An electron in a fourfold-symmetric island with 13 facets

In nm, the crystal is cut out by z ≥ 0, x ≤ 3, x + y + z ≤ 5 and x + 2z ≤ 8, with their images under x → −x, y → −y and x ↔ y. Bound the lowest eigenvalue λ of the continuum −∇² with hard walls, and the confinement energy 38.1λ/m meV for an effective mass of m = 0.25 electron masses.

Bounds are rounded outwards (lower ones down, upper ones up). Gaps, percentages and energies in meV come from the printed bounds.

facet | copies | corners | area | distance from (0, 0, 2) | copies×area/distance
z = 0 | 1 | (−3, −2, 0), (−2, −3, 0), (2, −3, 0), (3, −2, 0), (3, 2, 0), (2, 3, 0), (−2, 3, 0), (−3, 2, 0) | 34 | 2 | 17
x = 3 | 4 | (3, −2, 0), (3, 2, 0), (3, 0, 2) | 4 | 3 | 16/3
x + y + z = 5 | 4 | (3, 2, 0), (2, 3, 0), (0, 3, 2), (0, 2, 3), (2/3, 2/3, 11/3), (2, 0, 3), (3, 0, 2) | 43√3/6 | √3 | 86/3
x + 2z = 8 | 4 | (2/3, −2/3, 11/3), (2, 0, 3), (2/3, 2/3, 11/3), (0, 0, 4) | 2√5/3 | 4√5/5 | 10/3

The volume is 68/3 + 16 + 86/3 + 32/9 = 638/9, and a ball of that volume has a lower level (Faber–Krahn), so λ ≥ 1.497. A trial state that is constant on scaled copies of the surface gives λ ≤ π²Σ(area/distance)/(3×volume) ≈ π²×54.333/(3×70.889), at most 2.522.

The section at height z has the area S = 34 − 4z − 2z² for 0 ≤ z ≤ 2, 50 − 20z + 2z² for 2 ≤ z ≤ 3, 14 + 4z − 2z² for 3 ≤ z ≤ 11/3 and 256 − 128z + 16z² for 11/3 ≤ z ≤ 4. By Faber–Krahn in the plane it costs at least V = (2.4048255…)²π/S, so the lowest level of −f″ + Vf is a lower bound. With each slab's least V, integrate −f″ + Vf = 1.64f downwards from f(4) = 0:

down to z | largest S | V ≥ | −f′/f
3.75 | 1.000 | 18.1 | 5.29
3.5 | 3.500 | 5.19 | 2.74
3.25 | 5.875 | 3.09 | 1.86
3 | 8.000 | 2.27 | 1.38
2.75 | 10.13 | 1.79 | 1.05
2.5 | 12.50 | 1.45 | 0.796
2.25 | 15.13 | 1.20 | 0.571
2 | 18.00 | 1.00 | 0.357
1.75 | 20.88 | 0.870 | 0.148
1.5 | 23.50 | 0.773 | −0.070
1.25 | 25.88 | 0.702 | −0.315
1 | 28.00 | 0.648 | −0.618
0.75 | 29.88 | 0.608 | −1.05
0.5 | 31.50 | 0.576 | −1.80
0.25 | 32.88 | 0.552 | −3.86
0 | 34.00 | 0.534 | −337

With no node, λ ≥ 1.64. Among states even under x → −x and y → −y, Liu's Crouzeix–Raviart bound (7960 faces) puts the first two levels above 1.75 and 3.52. Given the second, Lehmann–Goerisch turns each Ritz upper bound into a lower one, here with polynomials on 49 tetrahedra:

degree | functions | lower | upper | gap/upper | time
2 | 63 | 1.85 | 1.99 | 7.0% | 20 ms
3 | 214 | 1.9211 | 1.9249 | 0.20% | 40 ms
4 | 510 | 1.92283 | 1.92365 | 0.043% | 70 ms
6 | 1733 | 1.92326 | 1.92341 | 0.0078% | 0.3 s

With 1.92326 ≤ λ ≤ 1.92341, the energy is 293.104 to 293.128 meV, of which Faber–Krahn proves 78% and the slices 85%. The lowest level that is odd under x → −x lies in [3.3762, 3.3781], by the same method, so it is 221.40 to 221.72 meV higher.